Shooting with a truncated series for a quadratic-plus-quartic potential in two dimensions

(a) A particle in two dimensions has H = −∇² + V with V = 2r⁴ + r² (ħ²/2m = 1). E₀ is its lowest energy with angular momentum ℓ = 2. Enclose E₀ with a few terms of a Taylor series.
(b) As in (a), with V = 2r⁴ + 2r².
(c) As in (a), with V = 2r⁴ + 4r².

Bounds are rounded outwards (lower ones down, upper ones up). Gaps and percentages come from the rounded numbers as printed.

(a) Writing ψ = r²e^(2iθ)f(r) makes f a radial function in 6 dimensions, with ∇²f = f″ + 5f′/r and weight r⁵.

Solve (H − E)Pφ = 0 by a series P = Σcₙrⁿ with c₀ = 1, and cut it off, leaving (H − E)Pφ = Rφ. If P > 0 and R ≥ 0, Barta's inequality gives E₀ ≥ E. If R ≤ 0 up to a first zero of P, then Pφ cut off there is a trial state, and E₀ ≤ E.

With E = 11 and φ = e^(−3r²/2), n(n + 4)cₙ = (6n − 5)cₙ₋₂ − 8cₙ₋₄ + 2cₙ₋₆. So c₂ = 7/12 and c₄ = (133/12 − 8)/32 = 37/384. Stopping there,
  P = 37r⁴/384 + 7r²/12 + 1 > 0
  R = 37r⁸/192 + 19r⁶/48 + 41r⁴/128 ≥ 0
so E₀ ≥ 11.

With E = 38/3 and φ = e^(−3r²/2), n(n + 4)cₙ = (6n − 20/3)cₙ₋₂ − 8cₙ₋₄ + 2cₙ₋₆. So c₂ = (16/3)/12 = 4/9, c₄ = (208/27 − 8)/32 = −1/108 and c₆ = (−22/81 − 32/9 + 2)/60 = −37/1215. Stopping there,
  P(3) = 1 + 4 − 3/4 − 111/5 < 0
  −R = 74r¹⁰/1215 − 547r⁸/2430 + 1078r⁶/3645 = (74/1215)r⁶(r² − 2)² + r⁸/54 + 38r⁶/729 ≥ 0 up to r = 3
so E₀ ≤ 38/3 < 12.67.

So 11.00 ≤ E₀ ≤ 12.67, a gap of 13% of the height above the bottom of the well. Numerically (uncertified) E₀ ≈ 12.428. On the same scale the lower bound misses it by 11%, and the upper by 1.9%.

(b) With E = 13 and φ = e^(−7r²/4), n(n + 4)cₙ = (7n − 6)cₙ₋₂ − (41/4)cₙ₋₄ + 2cₙ₋₆. So c₂ = 8/12 = 2/3 and c₄ = (44/3 − 41/4)/32 = 53/384. Stopping there,
  P = 53r⁴/384 + 2r²/3 + 1 > 0
  R = 53r⁸/192 − 125r⁶/1536 + 13r⁴/96 = (53/192)r⁴(r² − 125/848)² + 112381r⁴/868352 ≥ 0
so E₀ ≥ 13.

With E = 14 and φ = e^(−5r²/4), n(n + 4)cₙ = (5n − 9)cₙ₋₂ − (17/4)cₙ₋₄ + 2cₙ₋₆. So c₂ = 1/12 and c₄ = (11/12 − 17/4)/32 = −5/48. Stopping there,
  P(2) = 1 + 1/3 − 5/3 < 0
  −R = 5r⁸/24 − 39r⁶/64 + 13r⁴/24 = (5/24)r⁴(r² − 3/2)² + r⁶/64 + 7r⁴/96 ≥ 0 up to r = 2
so E₀ ≤ 14.

So 13.00 ≤ E₀ ≤ 14.00, a gap of 7.4% of the height above the bottom of the well. Numerically (uncertified) E₀ ≈ 13.546. On the same scale the lower bound misses it by 4.0%, and the upper by 3.4%.

(c) With E = 14 and φ = e^(−3r²/2), n(n + 4)cₙ = (6n − 8)cₙ₋₂ − 5cₙ₋₄ + 2cₙ₋₆. So c₂ = 4/12 = 1/3 and c₄ = (16/3 − 5)/32 = 1/96. Stopping there,
  P = r⁴/96 + r²/3 + 1 > 0
  R = r⁸/48 + 59r⁶/96 + 5r⁴/8 ≥ 0
so E₀ ≥ 14.

With E = 16 and φ = e^(−3r²/2), n(n + 4)cₙ = (6n − 10)cₙ₋₂ − 5cₙ₋₄ + 2cₙ₋₆. So c₂ = 2/12 = 1/6 and c₄ = (7/3 − 5)/32 = −1/12. Stopping there,
  P(3) = 1 + 3/2 − 27/4 < 0
  −R = r⁸/6 − 3r⁶/4 + r⁴ = (1/6)r⁴(r² − 9/4)² + 5r⁴/32 ≥ 0 up to r = 3
so E₀ ≤ 16.

So 14.00 ≤ E₀ ≤ 16.00, a gap of 13% of the height above the bottom of the well. Numerically (uncertified) E₀ ≈ 15.626. On the same scale the lower bound misses it by 10%, and the upper by 2.4%.